Relaxation rate of a birth–death process with saturable gain

A count n = 0, 1, 2, … rises by one at rate b(n) = 8(n + 1)/(n + 3) (saturable gain) and falls by one at rate d(n) = 2n + 16n/(n + 1) (decay + Michaelis–Menten removal). Bound the generator's gap Δ, with no cut-off on n.

Bounds are rounded outwards (lower ones down, upper ones up), and the constant B in Hardy's inequality is rounded up. Percentages come from the printed bounds.

For any observable f, the differences f(n+1) − f(n) decay under a tridiagonal matrix whose row n is −d(n), a(n) = b(n) + d(n+1), −b(n+1). Constants drop out, so its lowest level is Δ. A positive trial vector with successive ratios v(n) gives Chen's Barta-type bound Δ ≥ inf κ(n), κ = a(n) − d(n)/v(n−1) − b(n+1)v(n).
With v = 1, κ = (2n⁴ + 20n³ + 70n² + 164n + 208)/[(n + 4)(n + 2)(n + 1)(n + 3)], and runs 26/3, 58/15, 2.8, 2.42, 2.25, 136/63, …. Its infimum is the limit n → ∞, so Δ ≥ 2.
With v = 3/2, κ = (2n⁵ + 30n⁴ + 178n³ + 450n² + 588n + 480)/[3(n + 4)(n + 2)(n + 1)(n + 3)], and runs 20/3, 4.8, 226/45, 5.56, 6.18, 430/63, …. Its least value is at n = 1, so Δ ≥ 24/5.

From π(n+1)/π(n) = b(n)/d(n+1), the equilibrium π runs 0.7324, 0.1953, 0.0533, 0.0142, 0.0036, …, with median 0. Hardy's inequality gives Δ ≥ 1/(4B), where B is the largest product of a tail's probability and the resistance Σ1/(πb) between it and the median. From the unrounded π, the largest is 0.268 × 0.512 for n ≥ 1. So Δ ≥ 1/(4 × 0.138) ≥ 1.81.

To force κ ≥ x, take p(n) = b(n+1)v(n) from the pivots p(n) = a(n) − x − b(n)d(n)/p(n−1):
n | b | d | a | p at x = 5.6, rounded down | at 5.7, up
0 | 8/3 | 0 | 38/3 | 7.06 | 6.97
1 | 4 | 10 | 56/3 | 7.4 | 7.23
2 | 4.8 | 44/3 | 22.8 | 7.68 | 7.37
3 | 16/3 | 18 | 392/15 | 8.03 | 7.41
4 | 40/7 | 20.8 | 610/21 | – | 7.31
5 | 6 | 70/3 | 222/7 | – | 6.87
6 | 56/9 | 180/7 | 308/9 | – | 5.24
7 | 6.4 | 28 | 1648/45 | – | −3.27
As p(3) ≥ (7/5)b(4), continue with v = 7/5. Then κ(4 + j) − 5.6 ≥ (20j⁵ + 522j⁴ + 5136j³ + 22494j² + 38580j + 11200)/[35(j + 7)(j + 5)(j + 6)(j + 8)] ≥ 0, so Δ ≥ 5.6. The pivot −3.27 shows that a finite block has a level at or below 5.7, so Δ ≤ 5.7.

The same two tests, with x optimized:
pivots kept | tail v | Δ ≥ | Δ ≤ | width over the best upper bound | seconds
2 | 5/3 | 5.11 | 8.67 | 63% | 0.2
4 | 11/8 | 5.630 | 6.32 | 12% | 0.2
6 | 9/7 | 5.6678 | 5.80 | 2.3% | 0.2
7 | 11/9 | 5.67537 | 5.723 | 0.84% | 0.2
9 | 6/5 | 5.67605 | 5.6814 | 0.094% | 0.2
11 | 7/6 | 5.67624 | 5.67667 | 0.0076% | 0.2
13 | 8/7 | 5.67626 | 5.67629 | <0.001% | 0.2

So 5.67626 ≤ Δ ≤ 5.67629, a width of under 0.001% of the upper bound. Hardy reaches 32% of that bound, and v = 3/2 reaches 85%. The test function n has ⟨b⟩/Var n ≈ 3.09/0.494, about 1.10 times that bound (uncertified).